Blume–Capel model on the stuffed honeycomb lattice, with J₁, J₁′, J₂ and D

The infinite stuffed honeycomb lattice consists of the integer points (x, y), of type A where x − y is divisible by 3 and B elsewhere, with metric R² = x² + xy + y². Each site has a spin S = 0 or ±1, and H = Σ J SᵢSⱼ + Σ D Sᵢ², counting each pair once, with couplings labelled by symmetry class.

class | R² | example | pairs per site
1 | 1 | (0,0) to (1,0), A–B | 2
1′ | 1 | (1,0) to (0,1), B–B | 1
2 | 3 | (2,0) to (0,1), B–B | 2

Bound the ground-state energy per site, E₀, for (J₁, J₁′, J₂, D) = (6, −1, 5, −2), (8, 6, 2, 9), (−4, 2, 1, 2) and (20, 11, 4, 23).

With spatial averages Q = ⟨S²⟩ and C = ⟨SᵢSⱼ⟩, the energy per site is E = 2J₁C₁ + J₁′C₁′ + 2J₂C₂ + (1/3)DQ_A + (2/3)DQ_B. An inequality that holds in every state of a small cluster can be averaged over all the cluster's symmetry images. That makes it a linear constraint on these moments in any configuration, periodic or not. Below, a, b, c, … are the values on a cluster's sites, in order, and brackets give the classes of their pairs. Each step adds a constraint that the last optimum violates, and minimizes E again. The steps were picked from a wider search, with the final certificate known.

For (6, −1, 5, −2), E = −(2/3)Q_A − (4/3)Q_B + 12C₁ − C₁′ + 10C₂. Term by term, E ≥ −25 at the moments (Q_A, Q_B, C₁, C₁′, C₂) = (1, 1, −1, 1, −1).
On the triangle a (1,0), b (2,0), c (0,1) [types BBB; ab, ac in class 1′; bc in 2], the integer N = b+c−2a has ⟨N⟩ = 0 and ⟨N²⟩ = 6Q_B − 8C₁′ + 2C₂, so N(N−1) ≥ 0 gives L₁ = 3Q_B − 4C₁′ + C₂ ≥ 0. It was −2 at the last optimum; now linear programming gives E ≥ −49/2 at (1, 1, −1, 1/2, −1).
On the triangle a (−1,0), b (0,0), c (0,1) [types BAB; ab, bc in 1; ac in 2], ab + ac + bc ≥ −1 in all 3³ states, so L₂ = 1 + 2C₁ + C₂ ≥ 0. It was −2; now E ≥ −25/2 at (1, 1, 0, 1/2, −1).
On (2,0), (0,1), (1,2) [types BBB; all pairs in class 2], ab + ac + bc ≥ −1 in all 3³ states, so L₃ = 1 + 3C₂ ≥ 0. It was −2; now E ≥ −10 at (1, 1, −1/3, 2/3, −1/3).
On the sites of L₁, −ab − ac + bc ≥ −1 in all 3³ states, so L₄ = 1 − 2C₁′ + C₂ ≥ 0. It was −2/3; now E ≥ −29/3 at (1, 1, −1/3, 1/3, −1/3).
The certificate is E + 29/3 = 6L₂ + (7/6)L₃ + (1/2)L₄ + (2/3)(1 − Q_A) + (4/3)(1 − Q_B), in which no term is negative. From above, a search of periodic cells suggests S = −1 where 4x − y ≡ 0, 1, 2, 3, 5, 10 mod 12; otherwise S = +1 (12-site cell). Per cell SᵢSⱼ sums to −8 over 24, 4 over 12 and −8 over 24 pairs, which matches the optimum, so E₀ = −29/3.
Relative to the ordering energy (a uniformly random configuration’s energy minus this one’s), −4/3 + 29/3 = 25/3, the gap went 184%, 178%, 34%, 4.0%, 0, and dropping one constraint reopens it to 96% (L₂), 28% (L₃) or 4.0% (L₄). For general couplings the multipliers are J₁ on L₂, (J₁′ + 4J₂ − 2J₁)/6 on L₃, −J₁′/2 on L₄, −D/3 on (1 − Q_A) and −2D/3 on (1 − Q_B). Varying D alone, the proof holds for D ≤ 0.

For (8, 6, 2, 9), E = 3Q_A + 6Q_B + 16C₁ + 6C₁′ + 4C₂. With L₁ to L₄, E ≥ −18 at (0, 0, −1, −1, 1).
On (0,0), (1,0) [types AB; in class 1], b² + ab ≥ 0 in all 3² states, so L₅ = Q_B + C₁ ≥ 0. It was −1; now E ≥ −12 at (0, 1, −1, −1, 1).
On the sites of L₅, a² + ab ≥ 0 in all 3² states, so L₆ = Q_A + C₁ ≥ 0. It was −1; now E ≥ −29/3 at (1/3, 1/3, −1/3, −1, −1/3).
On the rhombus a (0,0), b (1,0), c (−1,1), d (0,1) [types ABBB], add these lines, whose means follow the arrows:
  2a² → 2Q_A
  b² + c² + d² → 3Q_B
  3(ab + ac + ad) → 9C₁
  2(bd + cd) → 4C₁′
  2bc → 2C₂
Over 3⁴ states the least sum is 0, so L₇ = 2Q_A + 3Q_B + 9C₁ + 4C₁′ + 2C₂ ≥ 0. It was −6; now E ≥ −2/3 at (1, 1/3, −1/3, 1/6, −1/3).
On the centred triangle a (1,−1), b (−1,0), c (0,0), d (0,1) [types BBAB], add:
  2c² → 2Q_A
  a² + b² + d² → 3Q_B
  3(ac + bc + cd) → 9C₁
  2(ab + ad + bd) → 6C₂
Over 3⁴ states the least sum is 0, so L₈ = 2Q_A + 3Q_B + 9C₁ + 6C₂ ≥ 0. It was −2; now E ≥ −1/3 at (1, 0, 0, −1/3, −1/3).
The certificate is E + 1/3 = L₅ + (3/2)L₇ + (1/6)L₈ + (1/3)(1 − Q_A). Take S = −1 where x − y ≡ 1, 5 mod 6; S = +1 for 0, 3; otherwise S = 0 (6-site cell). Per cell SᵢSⱼ sums to −6 over 12, 1 over 6 and 2 over 12 pairs, and the moments are (1, 1/2, −1/2, 1/6, 1/6), so E₀ = −1/3.
Relative to the ordering energy, 6 + 1/3 = 19/3, the gap went 279%, 184%, 147%, 5.3%, 0, and dropping one constraint reopens it to 3.5% (L₅), 141% (L₇) or 5.3% (L₈). The simpler choice of S = 0 everywhere has moments (0, 0, 0, 0, 0), so the certificate's nonzero term is 1 − Q_A = 1, and it lies (1/3)·1 = 1/3 above the lower bound.

For (−4, 2, 1, 2), E = (2/3)Q_A + (4/3)Q_B − 8C₁ + 2C₁′ + 2C₂. With L₁ to L₈, E ≥ −32/3 at (0, 0, 1, −1, −1/3).
On the sites of L₅, b² − ab ≥ 0 in all 3² states, so L₉ = Q_B − C₁ ≥ 0. It was −1; now E ≥ −28/3 at (0, 1, 1, −1, −1/3).
On the sites of L₅, a² − ab ≥ 0 in all 3² states, so L₁₀ = Q_A − C₁ ≥ 0. It was −1; now E ≥ −26/3 at (1, 1, 1, −1, −1/3).
On the sites of L₂, −ab + ac − bc ≥ −1 in all 3³ states, so L₁₁ = 1 − 2C₁ + C₂ ≥ 0. It was −4/3; now E ≥ −6 at (1, 1, 1, −1, 1).
On (0,0), (1,0), (0,1) [types ABB; ab, ac in 1; bc in 1′], 2a² + b² + c² − 3ab − 3ac + 2bc ≥ 0 in all 3³ states, so L₁₂ = Q_A + Q_B − 3C₁ + C₁′ ≥ 0. It was −2; now E ≥ −10/3 at (1, 1, 1/3, −1, −1/3).
On the sites of L₁₂, −ab − ac + bc ≥ −1 in all 3³ states, so L₁₃ = 1 − 2C₁ + C₁′ ≥ 0. It was −2/3; now E ≥ −26/9 at (1, 1/3, 1/3, −1/3, −1/3).
On the sites of L₂, a² + c² − ab + 2ac − bc ≥ 0 in all 3³ states, so L₁₄ = Q_B − C₁ + C₂ ≥ 0. It was −1/3; now E ≥ −8/3 at (2/3, 2/3, 1/3, −1/3, −1/3).
On the sites of L₇, add:
  2a² → 2Q_A
  b² + c² + d² → 3Q_B
  −3(ab + ac + ad) → −9C₁
  2(bd + cd) → 4C₁′
  2bc → 2C₂
Over 3⁴ states the least sum is 0, so L₁₅ = 2Q_A + 3Q_B − 9C₁ + 4C₁′ + 2C₂ ≥ 0. It was −5/3; now E ≥ −22/9 at (1, 2/3, 2/3, 1/3, 1/3).
On a cluster of 6 sites, optimized weights (not listed), checked on all 3⁶ states, give L₁₆ = 5 + 5Q_A + 8Q_B − 32C₁ + 10C₁′ + 6C₂ ≥ 0. It was −2/3; now E ≥ −7/3 at (1, 3/4, 3/4, 1/2, 1/2).
The certificate is E + 7/3 = L₁₁ + (1/3)L₁₃ + (1/6)L₁₆ + (1/6)(1 − Q_A). Take S = 0 at (0,1), (2,1); otherwise S = +1, with periods (2,2), (−2,4) (12-site 2×2 cell). Per cell SᵢSⱼ sums to 18 over 24, 6 over 12 and 12 over 24 pairs, which matches the optimum, so E₀ = −7/3.
Relative to the ordering energy, 4/3 + 7/3 = 11/3, the gap went 227%, 191%, 173%, 100%, 27%, 15%, 9.1%, 3.0%, 0, and dropping one constraint reopens it to 14% (L₁₁), 1.8% (L₁₃) or 3.0% (L₁₆). For general couplings the multipliers are −2J₁ − 2J₁′ − 4J₂ on L₉, (−3J₁ − 3J₁′ − 2J₂ − D)/2 on L₁₁, (−15J₁ − 9J₁′ − 30J₂ − 5D)/6 on L₁₃, (3J₁ + 3J₁′ + 6J₂ + D)/12 on L₁₆ and (15J₁ + 15J₁′ + 30J₂ + D)/12 on (1 − Q_A). Varying J₁′ alone, the proof holds for 28/15 ≤ J₁′ ≤ 2.

For (20, 11, 4, 23), E = (23/3)Q_A + (46/3)Q_B + 40C₁ + 11C₁′ + 8C₂. With L₁ to L₁₆, E ≥ −7/2 at (1, 1, −1, 1/2, 1).
On the centred hexagon a (1,−1), b (2,−1), c (0,0), d (1,0), e (2,0), f (0,1), g (1,1) [types BAABBBA], add:
  4(b² + c² + g²) → 12Q_A
  4(a² + e² + f²) + 3d² → 15Q_B
  8(ab + ac + be + cf + eg + fg) + 5(bd + cd + dg) → 63C₁
  6(ad + de + df) → 18C₁′
  6(ae + af + ef) → 18C₂
Over 3⁷ states the least sum is −6, so L₁₇ = 2 + 4Q_A + 5Q_B + 21C₁ + 6C₁′ + 6C₂ ≥ 0. It was −1; now E ≥ −5/2 at (5/6, 5/6, −5/6, 1/3, 1).
On a cluster of 6 sites, optimized weights (not listed), checked on all 3⁶ states, give L₁₈ = 10Q_A + 13Q_B + 37C₁ + 10C₁′ + 6C₂ ≥ 0. It was −7/3; now E ≥ −26/15 at (1, 3/5, −3/5, 1/5, 2/5).
The certificate is E + 26/15 = (24/5)L₅ + (4/5)L₇ + (43/60)L₁₇ + (7/20)L₁₈ + (3/10)(1 − Q_A). Take S = 0 where 2x − 5y ≡ 1, 2, 5, 13, 16, 17 mod 24; S = +1 for 0, 3, 6, 9, 12, 15, 18, 21; otherwise S = −1 (24-site cell). Per cell SᵢSⱼ sums to −30 over 48, 6 over 24 and 20 over 48 pairs, and the moments are (1, 5/8, −5/8, 1/4, 5/12), so −26/15 ≤ E₀ ≤ −5/3. The gap, (4/5)·(1/12) = 1/15, comes from L₇ = 1/12. The search did not close it.
Relative to the ordering energy, 46/3 + 5/3 = 17, the gap went 11%, 4.9%, 0.39%, and dropping one constraint widens it to 4.8% (L₅), 8.3% (L₇), 1.8% (L₁₇) or 4.9% (L₁₈). The simpler choice of S = −1 where x − y ≡ 1, 5 mod 6; S = +1 for 0, 3; otherwise S = 0 (6-site cell) has moments (1, 1/2, −1/2, 1/6, 1/6), so the certificate's nonzero term is L₁₈ = 2/3, and it lies (7/20)·(2/3) = 7/30 above the lower bound.

The searches whose results were kept took 0.3 s.